The vertical singlet–triplet gap of 3-cyanofuran, by partitioning

3-Cyanofuran, C₅H₃NO, is the planar ring O–CH–C(CN)–CH–CH, numbered 1 to 5 in that order, with C6–N7 on C3. The ring atoms lie on a circle in the yz plane, with z pointing from its centre to O1 and numbers increasing from +z towards +y, and outside bonds are radial. It has O1–C2 = 1.33, C2–C3 = 1.38, C3–C4 = 1.44, C4–C5 = 1.37, C5–O1 = 1.35, C3–C6 = 1.42, C6–N7 = 1.16 and C–H = 1.09 Å. Ĥ is the Coulomb Hamiltonian of 8 π electrons (40 more are frozen) in 7 orbitals: π₁² π₂² π₃² π₄² of Hartree–Fock (RHF) in cc-pVDZ, and the 3 virtual π combinations closest to the STO-3G space. Its rounded integrals define a finite-basis problem, not the continuum one. Energies are in mEh, with totals counted from E(RHF) = −320.377 Eh. The Fock levels are π₁ −676 (61% on O1), π₂ −514 (40% on C6), π₃ −408 (34% on C4), π₄ −346 (32% each on C2 and C5), π₅ 191 (43% on C2), π₆ 261 and π₇ 426 (35% on C6). Percentages are uncertified weights of orbitals on atoms and, below, of vectors in excitations i → a of the RHF determinant (only the largest are listed). The active orbitals are then relaxed to minimize the mean energy of the two states below (CASSCF), and keep their names.

Bound G = E(triplet) − E(singlet) between the lowest states of each spin in these orbitals (labels in Cs), from growing sets of perturbatively selected configurations. Bounds are rounded outwards. Widths are taken from the printed bounds; other table entries, intermediate steps and diagnostics use unrounded values.

As an exception, the bounds on G come from the printed bounds on the two energies. The Ritz bound U is rounded up.

Each set starts from the heaviest configuration in its spin's lowest state, as found by an untimed diagonalization. The kept configurations give a Ritz bound U, with residual r. Replacing Ĥ's block among the others by anything smaller gives a lower bound, as a small Schur complement. Two choices are a flat floor q, and a scaled diagonal U + κ(D − U), with D each configuration's mean energy. The best q and κ are found from that whole block, and proved by Cholesky factorizations. For small r, the scaled bound is usually about U − e₂/κ, where e₂ = Σr²/(D − U) is the second-order correction.

The singlet (490 ¹A′ states) starts from RHF's occupations. Its largest second-order terms are 8.06 (π₄² → π₅²), 4.86 (π₄² → π₆²) and 4.61 (π₃² → π₆²). With a residual norm of 250.97 and q = 164, the flat bound is 83.33 − √(80.67² + 250.97²) ≈ −180.3.
kept | ms | U | ‖r‖ | q | flat bound | e₂ | κ | scaled bound | state that limits κ
1 | 52 | 2.7 | 251 | 164 | −180.3 | 68.9 | 0.28 | −149.1 | 20% π₃ → π₅
5 | 53 | −14.1 | 235 | 174 | −175.5 | 54.9 | 0.32 | −139.0 | 21% π₃ → π₅
15 | 51 | −42.4 | 179 | 221 | −140.5 | 29.1 | 0.43 | −105.9 | 13% π₃ → π₅
44 | 51 | −66.9 | 117 | 251 | −117.8 | 9.58 | 0.51 | −87.7 | 8.1% π₃² → π₅ π₆
104 | 61 | −75.8 | 56.3 | 330 | −85.7 | 1.71 | 0.56 | −79.3 | 7.5% π₂ π₄² → π₅² π₆
221 | 98 | −77.41 | 27.2 | 346 | −79.65 | 0.364 | 0.65 | −78.02 | 3.9% π₁² π₂ → π₆ π₇²
With 104 kept, the scaled bound is 1.5 under the uncertified −77.822, and the flat one 7.9. Plain U − e₂ is no bound: with 1 kept it gives −66.2, above that −77.822.

The triplet (588 ³A′ states) starts from π₄ → π₅. Left outside is a state that is 45% π₄ → π₆, too low for a useful κ. With a residual norm of 233.95 and q = 113, the flat bound is 144.40 − √(31.40² + 233.95²) ≈ −91.7.
kept | ms | U | ‖r‖ | q | flat bound | e₂ | κ | scaled bound | state that limits κ
1 | 45 | 175.8 | 234 | 113 | −91.7 | – | – | – | 45% π₄ → π₆
5 | 89 | 143.6 | 224 | 225 | −46.0 | 66.4 | 0.21 | −13.7 | 42% π₂ → π₅
24 | 87 | 110.7 | 189 | 335 | −3.8 | 36.9 | 0.37 | 25.5 | 14% π₂ π₃ → π₅ π₆
51 | 84 | 86.5 | 138 | 435 | 31.8 | 16.1 | 0.46 | 50.6 | 18% π₂ π₄ → π₅ π₆
122 | 92 | 74.2 | 92.1 | 483 | 50.5 | 6.23 | 0.59 | 62.7 | 6.3% π₁ π₃ → π₅ π₆
265 | 230 | 68.2 | 43.5 | 514 | 63.0 | 1.14 | 0.65 | 66.2 | 6.3% π₁ π₃ π₄² → π₅² π₇²
With 122 kept, the scaled bound is 4.1 under the uncertified 66.811, and the flat one 16. Plain U − e₂ is no bound: with 5 kept it gives 77.2, above that 66.811. Ignoring the signs outside the kept 122, as Gershgorin's discs do, would cut κ from 0.59 to −0.71.

Row by row, with the better lower bound, G lies in [−94.4, 324.9], [0.4, 282.6], [67.9, 216.6], [117.5, 174.2], [138.5, 153.5] and [143.61, 146.22]. The last is [3.907, 3.979] eV, with a width of 1.8% of the uncertified |G| = 144.6 mEh. In this space the singlet is lower, as row 2 is the first to show.